⁷Li in the p3/2–p1/2 shell model with pairing and quadrupole forces, spin 1/2

⁷Li is modelled as one proton and two neutrons outside an inert ⁴He core, in the finite basis of the orbits 0p3/2 and 0p1/2 at ε = 0 and 3 MeV. They interact only through isovector pairing of time-reversed states, with G = 1 MeV (so that a J = 0 pair in one orbit gains (j + ½)G), and the force −0.7 MeV·(r₁r₂/b²)² P₂(cos θ₁₂) between distinct nucleons, for oscillator orbitals of length b. Bound E, the lowest of the 6 levels with spin I = 1/2.

After allowing for any numerical error, bounds are rounded outwards (lower ones down, upper ones up). Gaps come from the printed numbers, and each set of other percentages is rounded to sum to 100%, counting any unlisted rest.

Diagonal elements of the interaction V, in MeV:
p3/2–p3/2, J = 0…3: −2.88, −0.17, 0.53, −0.17
p3/2–p1/2, J = 1, 2: −0.88, −0.17 (T = 0) and 0.88, 0.17 (T = 1)
p1/2–p1/2, J = 0, 1: −1.00, 0
Between J = 0 pairs in p3/2, p1/2, V ≈ [−2.88, −2.65; −2.65, −1.00].

Average over all determinants of protons (p3/2)¹, neutrons (p3/2)². Pair counts times means of the unrounded V, isospin 0 then 1, are 1.25·(−0.175) + 1.75·(−0.042) for p3/2–p3/2. With Σε = 0, this centroid, taken without regard to spin, is −0.29.

H is the sum over 3 pairs of V + (ε₁ + ε₂)/2, whose lowest eigenvalues, with their (J, T), are at least −4.040 (0, 1), −1.004 (1, 0), −0.176 (3, 0) and 0.341 (2, 1). So E ≥ 3·(−4.040) ≥ −12.12.

Minimizing ⟨H⟩ over two-body density matrices that obey necessary conditions gives a lower bound. Coupled to good angular momentum, the matrix has 15 entries, with ⟨I²⟩ = 3/4 and ⟨T²⟩ ≥ 3/4. D, Q and G require ⟨O†O⟩ ≥ 0 for O = aa, a†a† and a†a, and T1 and T2 require ⟨O†O + OO†⟩ ≥ 0 for a†a†a† and a†a†a, in blocks labelled by the rank and isospin of O. Where a row's optimum clearly violates a block not yet imposed, one is named.
conditions | blocks, largest size | E ≥ | gap | violated eigenvalue | time
D | 6, 3 | −8.63 | 301% | G(1, 0): −0.11 | 20 ms
DQ | 12, 3 | −8.63 | 301% | G(1, 0): −0.11 | 30 ms
DG | 14, 4 | −6.85 | 215% | T2(3/2, 1/2): −0.024 | 30 ms
DQG | 20, 4 | −6.85 | 215% | T2(3/2, 1/2): −0.024 | 40 ms
+T1 | 27, 5 | −6.85 | 215% | T2(3/2, 1/2): −0.024 | 40 ms
+T2 | 36, 17 | −6.56 | 201% | – | 90 ms
From above, diagonalization (21 states, 30 ms) gives −2.37. So −6.56 ≤ E ≤ −2.37 MeV, with the lower bound from the +T2 row, whose own certificate isn't printed. Gaps to that upper bound are shares of 2.08 MeV, the trial state's gain below the centroid.

In the trial state, the DQG certificate's squares make up its gap of 4.48 MeV (G 87%, D 13%). Of its 8 G blocks, these matter most. Listed, from unrounded values, are the lowest eigenvalue at the DQ optimum, the MeV lost if the block is dropped, its squares' value in the trial state, and the main transitions in its leading square.
block | eigenvalue | loss | value | transitions
(1, 0) | −0.11 | 0.58 | 1.56 | 42% p1/2→p3/2, 33% p3/2→p3/2, 14% p1/2→p1/2
(3, 0) | −0.09 | 0.45 | 0.81 | 100% p3/2→p3/2
(2, 0) | −0.10 | 0.20 | 1.52 | 78% p1/2→p3/2, 22% p3/2→p1/2

The orbits' occupations (uncertified), and the number of pairs in the fullest J = 0 isotriplet:
optimum | p3/2 | p1/2 | pairs
DQ | 2.57 | 0.43 | 2.11
DQG | 2.68 | 0.32 | 1.68
+T1 | 2.68 | 0.32 | 1.68
+T2 | 2.71 | 0.29 | 1.64
diagonalization | 2.06 | 0.94 | 0.77

The lowest level of each of these spins, with the same H, has these two lower bounds and upper bound:
I | DQG | +T2 | E ≤
1/2 | −6.85 | −6.56 | −2.37
3/2 | −6.48 | −5.88 | −4.90
5/2 | −4.69 | −3.67 | 0.45
7/2 | −0.02 | 0.25 | 0.32
These figures can't order I = 1/2 against I = 3/2. Above the I = 3/2 level, I = 7/2 lies at 5.15 to 6.20 and I = 5/2 lies at 1.23 to 6.33 MeV.